Two qubits with ZZ coupling, and two modes with transverse coupling

With Pauli matrices X, Y, Z and untruncated oscillators a and b, in units of a's quantum,
H = 0.5(Z₁ + Z₂) + 0.25Z₁Z₂ + a†a + 2b†b + 0.6(X₁ + X₂)(a + a†) + (0.5X₁ + 0.25X₂)(b + b†).
Bound the ground energy E from below, by sums of squares and by constraints on the ground state's moments.

Bounds are rounded outwards (lower ones down, upper ones up). Gaps and percentages come from the printed numbers, unless stated otherwise.

H is real and commutes with Z₁Z₂(−1)^(a†a + b†b). A Ritz state with up to 16 quanta gives E ≤ −1.88205355, which is S ≈ 1.13 below the uncoupled level at −0.750. Dropping the squares A†A with A = 0.6(X₁ + X₂) + a and 2A†A with A = 0.25X₁ + 0.125X₂ + b leaves −0.87625 + 0.5(Z₁ + Z₂) − 0.845X₁X₂ + 0.25Z₁Z₂, so E ≥ −1.9713, a gap of 0.079 S.

Any other squares A†A may be dropped too, if what remains acts on the qubits alone. Letting A combine a, a†, b, b† and qubit operators of the same symmetry gives −1.8950, closing 85% of that gap. Further terms in A, the best pair first, with the runners-up in brackets:
X₁X₂a and X₁X₂a†: −1.8931, 88% closed (in their place, the pair with Z₂a would reach about −1.8939 and that with Z₁a −1.8940).
Y₁Y₂a and Y₁Y₂a†: −1.8872, 94% closed (in their place, the pair with Z₁Z₂a would reach about −1.8872 and that with iY₁X₂a −1.8905).
X₁X₂b and X₁X₂b†: −1.8857, 96% closed (in their place, the pair with Y₁Y₂b would reach about −1.8861 and that with iY₁X₂b −1.8861).
iY₁X₂a and iY₁X₂a†: −1.8844, 97% closed (in their place, the pair with Z₁a would reach about −1.8846 and that with iX₁Y₂a −1.8850).
Y₁Y₂b and Y₁Y₂b†: −1.8840, 98% closed (in their place, the pair with Z₁Z₂b would reach about −1.8840 and that with Z₁a −1.8840).

Allowing every A that is linear in the oscillators is the same as minimizing ⟨H⟩ over moments of degree 2 with all ⟨A†A⟩ ≥ 0, and gives −1.8837. An eigenstate also has ⟨[H, O]⟩ = 0, which that optimum violates. Of the most violated cases, these four gain most, with shares from unrounded bounds:
[H, X₁a] = −0.6 − 0.6X₁X₂ − X₁a + iY₁a + 0.5iY₁Z₂a has the mean 0.0090. Imposed alone, it closes 4.0% of what is left.
[H, X₂a] = −0.6 − 0.6X₁X₂ − X₂a + iY₂a + 0.5iZ₁Y₂a has the mean 0.0084. Imposed alone, it closes 3.5% of what is left.
[H, X₁X₂a²] = −1.2(X₁a + X₂a) − 2X₁X₂a² + i(X₁Y₂a² + Y₁X₂a²) has the mean 0.019. Imposed alone, it closes 1.4% of what is left.
[H, X₁b] = −0.5 − 0.25X₁X₂ − 2X₁b + iY₁b + 0.5iY₁Z₂b has the mean 0.0030. Imposed alone, it closes under 1% of what is left.
A ground state has ⟨O†[H, O]⟩ ≥ 0 as well, since O cannot lower its energy. The cases that limit the fourth moments are
O = a²: ⟨1.2(X₁a†²a + X₂a†²a) + 2a†²a²⟩ ≤ 0.
O = ab: ⟨0.5X₁a†b†a + 0.25X₂a†b†a + 0.6(X₁a†b†b + X₂a†b†b) + 3a†b†ab⟩ ≤ 0.
O = b²: ⟨X₁b†²b + 0.5X₂b†²b + 4b†²b²⟩ ≤ 0.

In the table O runs over the products whose commutator fits the degree, and ⟨Oᵢ†[H, Oⱼ]⟩ is a positive matrix.
constraints | moments | lower bound | gap/S | time
degree 2: squares | 65 | −1.8837 | 0.0015 | 10 ms
and [H, O] | 65 | −1.88284 | 7.0e-4 | 10 ms
and O†[H, O] | 65 | −1.88284 | 7.0e-4 | 40 ms
degree 4: squares alone | 291 | −1.8837 | 0.0015 | 0.2 s
and O†[H, O] for O = a², ab, b² | 291 | −1.882108 | 4.8e-5 | 0.2 s
and [H, O] | 291 | −1.882087 | 3.0e-5 | 0.2 s
and O†[H, O] | 291 | −1.88205357* | 1.8e-8 | 1 s
*Proved, but the solver was too inaccurate to tell whether these constraints give more.
Squares of degree 4 alone gain nothing, as their quartic terms cannot cancel. The solver's residuals are bounded with the ground state's ‖aᵏψ‖ ≤ 1.2ᵏ and ‖bᵏψ‖ ≤ 0.375ᵏ, which follow from taking those powers for O. Maximizing ⟨H⟩ under the last row's constraints gives E ≤ −1.88120 with no trial state.

With ⟨H⟩ held below the Ritz bound, the sixth row encloses these moments of the equal mixture of ground states:
moment | first row's optimum (uncertified) | proved
⟨Z₁⟩ | −0.312 | [−0.316, −0.313]
⟨Z₂⟩ | −0.335 | [−0.339, −0.337]
⟨Z₁Z₂⟩ | 0.086 | [0.092, 0.096]
⟨X₁a⟩ | −1.078 | [−1.078, −1.076]
⟨X₂a⟩ | −1.074 | [−1.073, −1.071]
⟨X₁b⟩ | −0.346 | [−0.3452, −0.3449]
⟨X₂b⟩ | −0.336 | [−0.3360, −0.3356]
⟨a²⟩ | 1.291 | [1.288, 1.290]
⟨a†a⟩ | 1.262 | [1.258, 1.261]